From density inequalities to an energy bound: No⁵³⁺

No⁵³⁺ (indium-like nobelium) has 49 electrons and a fixed nucleus, with H = Σᵢ(−½∇ᵢ² − 102/rᵢ) + W (continuum, nonrelativistic, atomic units), where W sums 1/rᵢⱼ over 1176 pairs. A state with density ρ has kinetic energy T ≥ K∫ρ^(5/3) with K = 2.235 (Lieb–Thirring, with Frank, Hundertmark, Jex and Nam's constant), and ⟨W⟩ ≥ D(ρ) − C∫ρ^(4/3) with C = 1.68 (Lieb–Oxford), where D is the Hartree energy. Use them to bound No⁵³⁺'s lowest energy E.

Bounds are rounded outwards (lower ones down, upper ones up). Gaps and percentages come from the printed numbers.

The Hartree–Fock determinant [Kr] 4d¹⁰ 4f³ ⁴I° gives E ≤ −30850. It has T = 30851 against K∫ρ^(5/3) = 22858, and a repulsion 405 below its Hartree energy against the allowance C∫ρ^(4/3) = 882 (ρ spherically averaged). So Lieb–Thirring gives away 7993, or 26% of T, and Lieb–Oxford 477.

Without W, Lieb–Thirring gives E ≥ −1.471 × 102² × 49^(1/3) ≥ −56004, where the exact shells give −102²(2/2 + 8/8 + 18/18 + 21/32) ≥ −38040. To keep W, use D(ρ) ≥ ∫Vρ − D(σ), which drops D(ρ − σ) ≥ 0. Here σ is a sum of Gaussians of charges q and radii a, with the potential V = Σq erf(r/a)/r. Then E ≥ 49μ − D(σ) + ∫min[Kρ^(5/3) − Cρ^(4/3) − (102/r − V + μ)ρ], minimized over ρ at each point. With (q, a) = (0.59, 0.0038), (3.8, 0.018), (12.8, 0.057), (31.5, 0.15) and μ = −140, E ≥ −46967. That is still 8927 below the bare shells.

Instead, apply Lieb–Thirring only to a share ε of T, just to tame the concave term, and keep the rest exact. As f(ρ) = εKρ^(5/3) − Cρ^(4/3) ≥ −C²ρ/(4εK), that costs about εT + 49C²/(4εK) = 30851ε + 15.5/ε, which suggests ε ≈ 0.022. The full bound is best at ε = 0.022, which leaves 49 electrons in h = −0.489∇² − 102/r + V − C²/(0.088K), a shift of about 14.4. Then (q, a) = (1.2, 0.0083), (4.8, 0.032), (15.3, 0.085), (27.9, 0.23) gives D(σ) ≤ 6936.2 (the unrounded sum of self-energies near 69.2, 287, 1099, 1350 and cross terms near 197, 243, 164, 912, 651, 1964) and, per electron, the lower bounds 1s² −4747.1, 2s² −923.4, 2p⁶ −898.4, 3s² −316.3, 3p⁶ −304.3, 3d¹⁰ −282.1, 4s² −150.9, 4p⁶ −145.3, 4d¹⁰ −135.1, 4f³ −122.0, so E ≥ −24901.4 − 6936.2 ≥ −31838.

A better line under f is a tangent to its convex envelope g, taken at the local value of σ: f(ρ) ≥ g(σ) + g′(σ)(ρ − σ). For ε = 0.03, g = f above ρ = (C/(2εK))³ = 1966, where the determinant has about 13 electrons. Now h = −0.485∇² − 102/r + V + g′(σ), with (q, a) = (0.16, 0.0044), (1.2, 0.01), (4.9, 0.034), (15.2, 0.086), (27.7, 0.23). The tables give its terms at a few radii (adding V's parts as rounded), and then its filled levels beside the unscreened ones.

r | σ | V | g′(σ)
0.01 | 106000 | 16 + 101 + 158 + 199 + 136 = 610 | 144
0.02 | 24300 | 8 + 60 + 146 + 196 + 136 = 546 | 28.9
0.05 | 6030 | 3 + 24 + 94 + 179 + 134 = 434 | −3.75
0.1 | 1450 | 2 + 12 + 49 + 137 + 128 = 328 | −10.5
0.2 | 211 | 0.8 + 6.0 + 24.5 + 75.9 + 108.2 = 215.4 | −10.5
0.5 | 3.62 | 0.3 + 2.4 + 9.8 + 30.4 + 55.3 = 98.2 | −10.5

subshell | electrons | −102²/(1.94n²) | determinant's orbital energy | level ≥
1s | 2 | −5363 | −4697 | −4646.6
2s | 2 | −1341 | −917 | −912.6
2p | 6 | −1341 | −892 | −890.8
3s | 2 | −596 | −309 | −312.3
3p | 6 | −596 | −297 | −301.4
3d | 10 | −596 | −275 | −280.8
4s | 2 | −335 | −141 | −147.5
4p | 6 | −335 | −135 | −142.3
4d | 10 | −335 | −125 | −132.5
4f | 3 | −335 | −112 | −119.5

With D(σ) ≤ 6933.6 (the unrounded sum of self-energies near 2.32, 57.4, 282, 1072, 1331 and cross terms near 19.8, 25.8, 31.9, 21.7, 187, 238, 163, 909, 659, 1935) and ∫[σg′(σ) − g(σ)] ≤ 218.7, E ≥ −24536.5 − 6933.6 − 218.7 ≥ −31689. Other shares, with σ refitted, give:

ε | constant shift: E ≥ | tangent: E ≥ | gain
0.007 | −32873 | −32872 | 1
0.01 | −32303 | −32293 | 10
0.06 | −32650 | −31845 | 805
0.1 | −33987 | −32178 | 1809

Evaluating each step in the determinant splits the gap (uncertified):

step | constant, ε = 0.022 | tangent, ε = 0.03
Lieb–Oxford | 477 | 477
Lieb–Thirring on εT | 176 | 240
replacing f by a line | 324 | 111
D(ρ − σ) | 1 | 1
the rest (orbital relaxation, mesh and rounding) | 10 | 10

The pointwise, constant and tangent bounds miss the determinant by 52%, 3.2% and 2.7% of its energy. In the last, Lieb–Oxford causes 57% of the gap. The bound −31689 closes 88% of the bare shells' gap. Onsager's smearing, which needs no share of T, gives the best bound, E ≥ −31237. The pointwise, constant and tangent bounds took 1, 1 and 6 seconds, but the constant one started from the σ of Onsager's bound, which took 6.